A particle in a wavy disc with the harmonics 2, 3 and 6

A hard wall follows (0.8ρ cos t, ρ sin t), with ρ = 1 − 0.15 cos 2t + 0.05 cos 3t + 0.02 cos 6t. Bound the lowest eigenvalue λ of the continuum −∇² inside.

Bounds, including those on the sums u and v, are rounded outwards (lower ones down, upper ones up). Percentages come from the printed bounds.

The area is 0.81016π, so Faber–Krahn gives λ ≥ 7.138. In polar coordinates, these two sums solve −∇²ψ = k²ψ exactly, for k = 2.82 and 2.9:

u = J₀(2.82r) + 0.07 J₁(2.82r) cos θ − 0.74 J₂(2.82r) cos 2θ + 0.29 J₃(2.82r) cos 3θ + 0.1 J₄(2.82r) cos 4θ + 0.74 J₅(2.82r) cos 5θ + 2.9 J₆(2.82r) cos 6θ
v = J₀(2.9r) + 0.06 J₁(2.9r) cos θ − 0.72 J₂(2.9r) cos 2θ + 0.28 J₃(2.9r) cos 3θ + 0.07 J₄(2.9r) cos 4θ + 0.72 J₅(2.9r) cos 5θ + 2.1 J₆(2.9r) cos 6θ

Along the part of the wall that symmetry doesn't repeat, with each term rounded to three decimals and left out if that gives zero:

t | r, θ | u on the wall | v on the wall
0° | 0.736, 0.0° | 0.181 + 0.040 − 0.273 + 0.041 + 0.004 + 0.006 + 0.004 = 0.003 | 0.147 + 0.034 − 0.275 + 0.042 + 0.003 + 0.007 + 0.004 = −0.038
15° | 0.738, 18.5° | 0.178 + 0.038 − 0.219 + 0.023 + 0.001 − 0.002 = 0.019 | 0.144 + 0.032 − 0.220 + 0.024 + 0.001 − 0.001 = −0.020
30° | 0.773, 35.8° | 0.121 + 0.032 − 0.091 − 0.014 − 0.004 − 0.008 − 0.005 = 0.031 | 0.087 + 0.027 − 0.091 − 0.014 − 0.003 − 0.009 − 0.004 = −0.007
45° | 0.874, 51.3° | −0.030 + 0.022 + 0.072 − 0.055 − 0.006 − 0.003 + 0.007 = 0.007 | −0.065 + 0.018 + 0.071 − 0.056 − 0.005 − 0.003 + 0.006 = −0.034
60° | 0.997, 65.2° | −0.190 + 0.012 + 0.230 − 0.077 − 0.002 + 0.020 + 0.020 = 0.013 | −0.221 + 0.010 + 0.225 − 0.078 − 0.001 + 0.022 + 0.017 = −0.026
75° | 1.081, 77.9° | −0.276 + 0.005 + 0.328 − 0.055 + 0.009 + 0.030 − 0.011 = 0.030 | −0.303 + 0.004 + 0.319 − 0.055 + 0.007 + 0.032 − 0.009 = −0.005
90° | 1.130, 90.0° | −0.317 + 0.358 + 0.016 − 0.045 = 0.012 | −0.339 + 0.345 + 0.012 − 0.038 = −0.020
105° | 1.151, 102.1° | −0.332 − 0.004 + 0.325 + 0.060 + 0.011 − 0.038 − 0.015 = 0.007 | −0.352 − 0.003 + 0.312 + 0.060 + 0.008 − 0.042 − 0.013 = −0.030
120° | 1.092, 114.8° | −0.286 − 0.009 + 0.233 + 0.090 − 0.002 − 0.029 + 0.032 = 0.029 | −0.311 − 0.007 + 0.226 + 0.091 − 0.002 − 0.032 + 0.027 = −0.008
135° | 0.938, 128.7° | −0.117 − 0.020 + 0.075 + 0.063 − 0.008 + 0.004 + 0.010 = 0.007 | −0.151 − 0.016 + 0.074 + 0.065 − 0.006 + 0.005 + 0.009 = −0.020
150° | 0.773, 144.2° | 0.121 − 0.032 − 0.091 + 0.014 − 0.004 + 0.008 − 0.005 = 0.011 | 0.087 − 0.027 − 0.091 + 0.014 − 0.003 + 0.009 − 0.004 = −0.015
165° | 0.680, 161.5° | 0.271 − 0.039 − 0.197 − 0.019 + 0.001 − 0.001 = 0.016 | 0.240 − 0.033 − 0.199 − 0.020 + 0.001 − 0.001 = −0.012
180° | 0.656, 180.0° | 0.311 − 0.041 − 0.235 − 0.031 + 0.003 − 0.004 + 0.002 = 0.005 | 0.280 − 0.035 − 0.238 − 0.032 + 0.002 − 0.004 + 0.002 = −0.025

A fine grid with a bound on the second derivative proves u ≥ 0.0024 and v ≤ −0.0046 on the whole wall. As v(0) = 1, a nodal domain of v lies inside, so λ ≤ 2.9² = 8.41. If u were negative somewhere inside, that nodal domain would have the level 2.82², and so by Faber–Krahn an area of at least 0.7272π. For r ≤ 0.3, |Jₘ(x)| ≤ (x/2)ᵐ/m! gives u ≥ J₀(0.846) − 0.100 > 0. The remaining area 0.72016π is too small. So u is positive, and by Barta λ ≥ 2.82² = 7.9524. Linear programs for the coefficients, which must leave a margin for the gaps in the grid, give:

highest order | lower | upper | gap/upper | time
0 | 4.3 | 13.5 | 68% | 0.1 s
1 | 4.5 | 12.0 | 63% | 0.3 s
2 | 7.16 | 8.71 | 18% | 0.2 s
4 | 7.85 | 8.44 | 7.0% | 0.3 s
7 | 8.03 | 8.28 | 3.0% | 0.6 s
11 | 8.121 | 8.186 | 0.79% | 0.7 s
17 | 8.148 | 8.160 | 0.15% | 1.3 s

The best lower bound, 8.148, beats Faber–Krahn by 14%.